Ground-state conditions that use the Hamiltonian: 7 electrons in 6 orbitals of the radical [CH]=CSC#N with its C1–C2 bond stretched to 2.60 Å

The radical C₃H₂NS (SMILES [CH]=CSC#N, with its heavy atoms numbered from the left), with its C1–C2 bond stretched from 1.26 to 2.60 Å. It lies in the xy plane. We keep 7 electrons in 6 localized ROHF/6-31G orbitals of the doublet, and freeze the other 36. Filled in the mean field: 1 = sp(C2), 2 = pz(C1), 3 = pz(S). Half filled: 4 = sp(C1). Empty: 5 = pz(C2), 6 = p(C1).

H = Σ h_pq E_pq + ½ Σ (pq|rs)(E_pq E_rs − δ_qr E_ps), where E_pq = a_p†a_q + b_p†b_q, and a and b annihilate up and down electrons. Our bounds are for this finite model, defined by these rounded integrals, with h_pq = h_qp, (pq|rs) = (qp|rs) = (rs|pq) and all others zero. Repulsion integrals under 3 were replaced by their mean field. All energies are in millihartree.
h11 = −2450, h22 = −2054, h33 = −1794, h44 = −2267, h55 = −2042, h66 = −2124, h14 = −39, h16 = −15, h23 = −19, h25 = −1, h35 = −139, h46 = −80
(11|11) = 628, (11|22) = 248, (11|33) = 242, (11|44) = 292, (11|55) = 514, (11|66) = 264, (22|22) = 534, (22|33) = 135, (22|44) = 492, (22|55) = 203, (22|66) = 510, (33|33) = 436, (33|44) = 144, (33|55) = 278, (33|66) = 138, (44|44) = 582, (44|55) = 229, (44|66) = 520, (55|55) = 558, (55|66) = 209, (66|66) = 606
(12|12) = 5, (13|13) = 5, (14|14) = 31, (15|15) = 74, (16|16) = 13, (24|24) = 51, (25|25) = 14, (26|26) = 29, (35|35) = 39, (45|45) = 5, (46|46) = 54
(11|14) = −71, (11|16) = −42, (11|23) = 10, (11|25) = 35, (11|35) = 74, (11|46) = 37, (22|14) = 52, (22|16) = 28, (22|23) = −4, (22|25) = −51, (22|35) = 19, (33|14) = −23, (33|16) = −11, (33|23) = −3, (33|25) = 18, (33|35) = −50, (33|46) = 12, (44|14) = 62, (44|16) = 25, (44|25) = −41, (44|35) = 23, (44|46) = −6, (55|14) = −65, (55|16) = −38, (55|23) = 11, (55|25) = 44, (55|35) = 76, (55|46) = 25, (66|14) = 55, (66|16) = 37, (66|23) = −3, (66|25) = −47, (66|35) = 19
(12|13) = 3, (12|15) = 12, (12|24) = 11, (12|26) = 4, (12|45) = −4, (13|15) = 18, (13|45) = −4, (14|16) = 17, (14|25) = −16, (14|35) = −11, (15|34) = −3, (15|45) = −17, (15|56) = −9, (16|25) = −9, (16|35) = −7, (16|46) = 7, (23|35) = 4, (24|45) = −8, (25|35) = 7, (25|46) = 4, (26|56) = −4, (35|46) = 3

We want to raise a lower bound on the energy E of the lowest doublet by using that it is an eigenstate, and not just any state. The variational 2-RDM (two-electron reduced density matrix) lower bound, or bootstrap, is a semidefinite program. Its unknowns are the one- and two-body moments (expectation values), and it minimizes ⟨H⟩ under conditions that the true state meets. The moments that it finds, the minimizer, need not be those of any state. They can be taken real, and averaged over spin rotations and the changes of orbitals' signs that leave H unchanged. For an open shell, averaging over rotations makes the program smaller but the bound weaker. They obey the sum rules ⟨N⟩ = 7, ⟨E_pq N⟩ = 7⟨E_pq⟩ and ⟨S²⟩ = ¾. The usual conditions are ⟨O†O⟩ ≥ 0 for every O that removes two electrons (the P condition), adds two (Q) or moves one (G), and each splits into a singlet and a triplet block by the spin of O. We first tried the removal and attachment conditions below on top of P, Q and G, with thresholds just under the exact ones, but together they closed under 1% of the gap. So, to give them more to do, we start with P and Q alone. At each step we try further conditions, going on to larger ones, up to a limit, if none gains much. We shortlist them by their results, and from that list keep the cheapest that gains at least three quarters as much as the best.

For orbital 1, say, α1 = a1†a1, β1 = b1†b1, α1′ = 1 − α1, n1 = E11, m1 = 2 − n1, q1 = n1 − 1, S1 is its spin, and z1, s1 and d1 project on zero, single and double occupation. A configuration lists the number of electrons in each orbital. The upper bound comes from a trial state, here the lowest doublet eigenvector, at −9125.657. Its main configurations, with their weights rounded down, are 212200 91.4%, 212002 3.2%, 012220 2.3%, 102211 0.83%, 112120 0.81%, 212101 0.32%. Numbers are computed in floating point unless they are called proved. Proved bounds are rounded outwards. Unproved energies and gains can be off by 1 in their last digit, as we round them so that they add up. Working uses the printed numbers, an expectation value given without working uses the unrounded moments, and a 0 may be a small number rounded.

Erdahl's T1 condition is ⟨O†O + OO†⟩ ≥ 0 for any sum O of products of three annihilators. The three-body terms cancel.
If O takes the state into sectors whose energies are all at least E + Δ, then ⟨O†[H, O]⟩ ≥ Δ⟨O†O⟩. With O a combination of single annihilators (removal) or creators (attachment), this is a matrix condition on the two-body moments, as in the extended Koopmans theorem.

We need proved thresholds Δ. The trial state proves E ≤ −9125.656, and P, Q, G and all of T1 prove these bounds on the neighbouring sectors, all rounded outwards.
Removing an electron gives a singlet, at least −8797.484, or a triplet, at least −8814.102. So removal energies are at least −8814.102 − (−9125.656) ≥ 311.
Adding an electron gives a singlet, at least −9098.483, or a triplet, at least −9110.910. So attachment energies are at least −9110.910 − (−9125.656) ≥ 14.

Step 1. P and Q give −9812.185, which leaves a gap of 686.528. We show a few of the moments, rounded, in units of 10⁻³. We mostly pick ones that differ a lot from the trial state's, or that a test below depends on.
moment | meaning | trial state | minimizer
m3 | holes in pz(S) | 4 | 515
m1n5 | holes in sp(C2) times electrons in pz(C2) | 126 | 1784
m3m4 | holes in pz(S) times holes in sp(C1) | 0 | 789
m3n5 | holes in pz(S) times electrons in pz(C2) | 6 | 1029
S1·S2 | spin correlation of sp(C2) and pz(C1) | 0 | −883
S5·S6 | spin correlation of pz(C2) and p(C1) | −4 | −890
E41 | an electron from sp(C2) to sp(C1) | 23 | 157
Against the trial state, the minimizer changes the terms of H that move no electrons by −409.96. Among the others, it saves most on moving an electron from sp(C2) to sp(C1) (−89.41), then an electron from pz(C1) to pz(C2) (−88.80), then an electron from sp(C2) to p(C1) (−84.68).

The largest Δ at which each condition holds in the trial state is 363 for removal and 70 for attachment, and in the minimizer 514 and −104. That leaves out the eigenvectors of the right-hand side's matrix with eigenvalues under 0.0001.

At each step we search separately for broken removal and attachment inequalities, and reserve up to two numbered tests for them in this step, and up to one in each later step, even if other kinds of test promise more. To find the other numbered tests, we scan thousands of simple inequalities at the minimizer, and pick a few that it breaks, favouring short ones with a large estimated gain.

(1) This tests the energy of adding an electron to pz(S), with O = a3†. We write out the commutator's largest terms, with the moments as plain numbers, and add the others last.
⟨O†[H, O]⟩ = ⟨129.25 m3n5 − 228 m3 − 72 m3m4 + 67.5 q2m3 + 12 E64m3 − 119.75 m1m3 − 9.5 E53n6 + …⟩ = 129.25(1.0287) − 228(0.5152) − 72(0.7894) + 67.5(0.4625) + 12(−0.9392) − 119.75(0.0903) − 9.5(0.9986) + 19.05 ≈ −22.64
⟨O†O⟩ = ⟨½ m3⟩ = 0.2576
With Δ = 14, ⟨O†[H, O]⟩ − Δ⟨O†O⟩ = −22.64 − 14(0.2576) ≈ −26.25, which is impossible. The trial state gives 0.92.

(2) An odd number of electrons in sp(C2) and pz(S) leaves a net spin. With Y = m1 + m3 − 2 n5 + 1 and T = S1 + S3, Y + 2Tz is odd, so its square is at least 1, and averaging over rotations gives 3Y² + 4T² ≥ 3.
⟨Y²⟩ = ⟨1 + 3 m1 + 3 m3 + 2 z1 + 2 z3 + 8 d5 + 2 m1m3 − 4 m1n5 − 4 m3n5⟩ = 1000 + 3(939) + 3(515) + 2(0) + 2(0) + 8(9) + 2(90) − 4(1784) − 4(1029) = −5638
⟨T²⟩ = ⟨¾ s1 + ¾ s3 + 2 S1·S3⟩ = ¾(939) + ¾(515) + 2(2) = 1094.5
⟨3Y² + 4T² − 3⟩ = 3(−5638) + 4(1094.5) − 3000 = −15536, which is impossible. The trial state gives 127.

Three sets in braces give the orbitals for each of O's three factors.
A condition's cost is its number of Lagrange multipliers: one for an equation or inequality, and r(r + 1)/2 for each spin block with r rows, which makes 2034 for P, Q and G. Its least eigenvalue is that of its matrix at the current minimizer, in the moments' units, with a row for each distinct product of operators. Its gain is the rise in the bound when we add it and solve again.
To search for good orbitals for a type of condition, we estimate the gains of many choices, solve with up to three of the most promising, and list the best. Other candidates may just take the orbitals of a numbered test. In all we solve with 9 conditions, and list 7.
condition | cost | least eigenvalue | gain
(1) alone | 1 | – | 101.501
(2) alone | 1 | – | 172.675
attachment energies ≥ 14 | 21 | – | 152.102
removal energies ≥ 311 | 21 | – | 0.000
T1 on {5}{1,2}{1,3,5} | 51 | −466 | 234.944
triplet G | 666 | −706 | 28.200
singlet G | 666 | −1414 | 656.567
We keep singlet G, and the gap falls to 29.961.

Step 2.
moment | meaning | trial state | minimizer
m4 | holes in sp(C1) | 84 | 992
n6 | electrons in p(C1) | 84 | 817
S1·S2 | spin correlation of sp(C2) and pz(C1) | 0 | −198
S5·S6 | spin correlation of pz(C2) and p(C1) | −4 | −313
E41 | an electron from sp(C2) to sp(C1) | 23 | 212

(3) The spin of sp(C2) can't pair fully with pz(C1), sp(C1) and p(C1) at once. They have spin j ≤ 3/2, and its product with a spin ½ is at least −(j + 1)/2. So S1·(S2 + S4 + S6) ≥ −(5/4) s1.
⟨(5/4) s1 + S1·S2 + S1·S4 + S1·S6⟩ = (5/4)(194) + (−198) + (−196) + (−179) = −330.5, which is impossible. The trial state gives 9.7.

(4) Let T = S1 + S5, the spin of sp(C2) and pz(C2), and R = S − T. They must couple to spin ½, so T·S = ½(S² + T² − R²) is 0 if T² = 0, and otherwise has these ranges: T² = ¾, −¼ to ¾; T² = 2, −½ to 1. So T² + 3 T·S ≥ 0.
⟨T²⟩ = ⟨¾ s1 + ¾ s5 + 2 S1·S5⟩ = ¾(194) + ¾(386) + 2(43) = 521
⟨T·R⟩ = ⟨S1·S2 + S1·S3 + S1·S4 + S1·S6 + S2·S5 + S3·S5 + S4·S5 + S5·S6⟩ = −198 + (−1) + (−196) + (−179) + (−292) + 0 + (−244) + (−313) = −1423
With T·S = T² + T·R, ⟨T² + 3 T·S⟩ = ⟨4 T² + 3 T·R⟩ = 4(521) + 3(−1423) = −2185, which is impossible. The trial state gives 60.

The stability condition is ⟨[O†, [H, O]]⟩ ≥ 0 for every combination O of the E_pq, which keeps N and S and so can't lower the energy.
condition | cost | least eigenvalue | gain
(3) alone | 1 | – | 3.919
(4) alone | 1 | – | 7.595
(4) for every choice of orbitals | 15 | – | 8.739
removal energies ≥ 311 | 21 | – | 0.000
attachment energies ≥ 14 | 21 | – | 0.000
T1 on {1}{5}{2,3,4,5,6} | 55 | −72 | 8.848
stability condition | 666 | – | 0.000
triplet G | 666 | −93 | 9.419
The last addition has cut the gain of attachment energies ≥ 14 from 152.102 to 0.000. We keep (4) alone, and the gap falls to 22.366.

Step 3.
moment | meaning | trial state | minimizer
m4 | holes in sp(C1) | 84 | 711
m1n5 | holes in sp(C2) times electrons in pz(C2) | 126 | 441
S2·S4 | spin correlation of pz(C1) and sp(C1) | 1 | 149
S2·S5 | spin correlation of pz(C1) and pz(C2) | 0 | −291
E41 | an electron from sp(C2) to sp(C1) | 23 | 268

(5) This tests the amplitude for moving an electron from pz(C1) to pz(C2) with the T1 operators u = a1a5b5 and v = a1a2b5, writing (u,v) for ⟨u†v + vu†⟩.
(u,u) = ⟨α1α5β5 + α1′α5′β5′⟩ = ⟨½ m1 + d5 − ½ m1n5⟩ = ½(388) + 26 − ½(441) = −0.5, which is already impossible
(v,v) = ⟨α1α2β5 + α1′α2′β5′⟩ = ⟨¼ m1 + ¼ n5 − ¼ m1q2 − ¼ m1n5 + ¼ q2n5 + ⅓ S1·S2 − ⅓ S1·S5 − ⅓ S2·S5⟩ = ¼(388) + ¼(595) − ¼(−103) − ¼(441) + ¼(−149) + ⅓(−205) − ⅓(80) − ⅓(−291) = 126
(u,v) = ⟨−a5†a2α1′ + a5†a2β5⟩ = ⟨½ E52n5 − ⅙ E52m1 − ⅙ E51E12⟩ = ½(−87) − ⅙(99) − ⅙(38) ≈ −66
For O = 3u + v, (O,O) = 9(−0.5) + 126 + 6(−66) = −274.5, which is impossible. The trial state gives 59. Mixing in 274.5/333.5 ≈ 82% of the trial state would repair it, so alone it can close at most that much of the gap.

(6) While sp(C1) holds one electron, the other orbitals have spin 0 or 1, to make ½ in all. Then S4·S = ½(S² + S4² − (S − S4)²) is ¾ or −¼. So S4·S ≤ ¾ s4.
⟨S4·S⟩ = ⟨¾ s4 + S1·S4 + S2·S4 + S3·S4 + S4·S5 + S4·S6⟩ = ¾(546) + (−94) + 149 + (−3) + (−32) + 96 = 525.5
⟨¾ s4 − S4·S⟩ = ¾(546) − 525.5 = −116, which is impossible. The trial state gives 9.4.

T2 is like T1, but for products of a creator followed by two annihilators. Braces limit O to some orbitals.
We solve with 25 conditions, and list 12. From a long list like this one we also drop some at random, but never the best of all.
condition | cost | least eigenvalue | gain
(5) alone | 1 | – | 2.311
(6) alone | 1 | – | 0.450
T1 on {1}{5}{2,3,5} | 18 | −34 | 2.937
removal energies ≥ 311 | 21 | – | 0.000
attachment energies ≥ 14 | 21 | – | 0.000
T1 on {1,2,5} | 37 | −66 | 2.661
T2 on {1,4,6}†{1}{2,5} | 99 | −74 | 2.160
T1 on {4,5}{1,2,5}{1,2,5} | 130 | −70 | 4.114
T1 on {1,2,4,5} | 220 | −86 | 4.987
T2 on {1,4,6}†{1,4}{2,5} | 378 | −92 | 5.059
T1 on {1,2}{2,4,5}{2,4,5,6} | 396 | −101 | 8.593
triplet G | 666 | −71 | 3.878
We keep T1 on {1,2}{2,4,5}{2,4,5,6}, and the gap falls to 13.773.

Step 4.
moment | meaning | trial state | minimizer
m3 | holes in pz(S) | 4 | 17
m4 | holes in sp(C1) | 84 | 660
n6 | electrons in p(C1) | 84 | 560
S1·S6 | spin correlation of sp(C2) and p(C1) | −6 | −192
E41 | an electron from sp(C2) to sp(C1) | 23 | 256
Against the trial state, the minimizer changes the terms of H that move no electrons by +82.84. Among the others, it saves most on moving an electron from sp(C2) to sp(C1) (−55.02), then an electron from sp(C2) to p(C1) (−25.16).

(7) This tests the energy of adding an electron to pz(S) and pz(C2), with O = 10 a3† − a5†.
⟨O†[H, O]⟩ = ⟨12989.25 m3n5 − 23338.5 m3 − 7085 m3m4 + 6805 m3n6 − 1839.5 E53² − 44100 z3 + 6655 q2m3 + …⟩ = 12989.25(0.0319) − 23338.5(0.0168) − 7085(0.044) + 6805(0.0282) − 1839.5(−0.064) − 44100(0.0023) + 6655(0.0104) + (−17.45) ≈ −29.51
⟨O†O⟩ = ⟨1 + 50 m3 − ½ n5 + 10 E53⟩ = 1.1214
With Δ = 14, ⟨O†[H, O]⟩ − Δ⟨O†O⟩ = −29.51 − 14(1.1214) ≈ −45.21, which is impossible. The trial state gives 76.24. So alone it can close at most 45.21/121.45 ≈ 37% of the gap.

(8) The spin of sp(C2) can't pair fully with pz(C1) and p(C1) at once. They have spin j ≤ 1. So S1·(S2 + S6) ≥ −s1.
⟨s1 + S1·S2 + S1·S6⟩ = 297 + (−173) + (−192) = −68, which is impossible. The trial state gives 11.5.

T2′ extends T2 by letting each of its two squares add its own single annihilators, on any of the same orbitals, to O. We can ask that a few orbitals have a positive reduced density matrix, with only the electron numbers and spins that the other orbitals can complete. Its higher moments are new unknowns, shared with any other condition on those orbitals. A density matrix has a row for each allowed state. Higher moments are chosen to make the least eigenvalue as large as possible, even where kept conditions share them.
We solve with 25 conditions, and list 12.
condition | cost | least eigenvalue | gain
(7) alone | 1 | – | 0.065
removal energies ≥ 311 | 21 | – | 0.000
attachment energies ≥ 14 | 21 | – | 0.077
(8) for every choice of orbitals | 60 | – | 0.244
density matrix of {1,2,6} | 104 | −2.5 | 0.491
T2 on {1,4,6}†{1,4}{2,5} | 378 | −56 | 1.347
T1 on {1,4,6}{1,4,6}{2,4,5,6} | 379 | −22 | 2.056
triplet G | 666 | −26 | 1.054
T1 on {1,2,4,5,6} | 875 | −29 | 3.223
density matrices of {1,2,4,6} and {1,4,5,6} | 1692 | −2.1 | 8.620
all of T1 | 2695 | −31 | 5.080
T2′ on {1,2,4,5,6}†{1,4}{2,4,5,6} | 4285 | −78 | 4.568
We keep the density matrices of {1,2,4,6} and {1,4,5,6}, and the gap falls to 5.153.

Step 5. The unit is now 10⁻⁴.
moment | meaning | trial state | minimizer
m4 | holes in sp(C1) | 845 | 3383
S2·S5 | spin correlation of pz(C1) and pz(C2) | 0 | −1204
S5·S6 | spin correlation of pz(C2) and p(C1) | −37 | −812
E41 | an electron from sp(C2) to sp(C1) | 229 | 980
E52 | an electron from pz(C1) to pz(C2) | −193 | 1091

(9) While pz(C2) holds one electron, the other orbitals have spin 0 or 1, to make ½ in all. Then S5·S = ½(S² + S5² − (S − S5)²) is ¾ or −¼. So S5·S ≥ −¼ s5.
⟨S5·S⟩ = ⟨¾ s5 + S1·S5 + S2·S5 + S3·S5 + S4·S5 + S5·S6⟩ = ¾(1976) + 271 + (−1204) + (−3) + (−616) + (−812) = −882
⟨¼ s5 + S5·S⟩ = ¼(1976) + (−882) = −388, which is impossible. The trial state gives 117. So alone it can close at most 388/505 ≈ 77% of the gap.

Three-positivity is ⟨O†O⟩ ≥ 0 for every O with terms of degree one and three, with the three-body moments as new unknowns.
We solve with 8 conditions, and list 6.
condition | cost | least eigenvalue | gain
(9) alone | 1 | – | 0.465
attachment energies ≥ 14 | 21 | – | 0.000
removal energies ≥ 311 | 21 | – | 0.000
triplet G | 666 | −65 | 0.162
three-positivity on {3,4,5} | 1094 | −70 | 0.089
all of T1 | 2695 | −132 | 2.153
We keep all of T1, and the gap falls to 3.000.

How much does the threshold matter? The least attachment energy, from the sectors' lowest eigenvalues, is 25.1. We impose the attachment condition with several thresholds, valid or not.
Δ | bound at the start | with our other additions
−186 | −9812.185 | −9128.657
14 | −9660.083 | −9128.657
75 | −9658.552 | −9128.572
90 | −9658.405 | −9128.428
170 | −9649.642 | over 100 above the trial state
From Δ = 170 on, a result lies above the trial state's −9125.657. So a threshold that is only guessed can give a false bound.

Our five additions cost 5450. Leaving out each addition in turn would lose 10.286, 0.260, 0.000, 5.693 and 2.153. So T1 on {1,2}{2,4,5}{2,4,5,6} could now be dropped. For comparison, P, Q and G leave 20.542 alone, or 5.843 with all of T2′.

For the member of the multiplet with Sz = S, which S₊ annihilates, instead of the average over rotations, P, Q and G alone would cost 5772 and leave an energy gap of 10.383.

For the conditions that we kept, the Lagrange multipliers write H as a constant plus terms with nonnegative expectation values (a sum-of-squares certificate, too long to print). Rounding them and the trial state, checking in exact arithmetic and rounding the result outwards proves −9128.658 ≤ E ≤ −9125.656.
Evaluating the certificate in the trial state shows where the remaining gap is, rounded so as to add up: 0.030 in P, 0.584 in Q, 0.939 in singlet G, 0.187 in (4), 0.436 in the density matrices of {1,2,4,6} and {1,4,5,6} and 0.824 in all of T1. The other condition has under 0.001.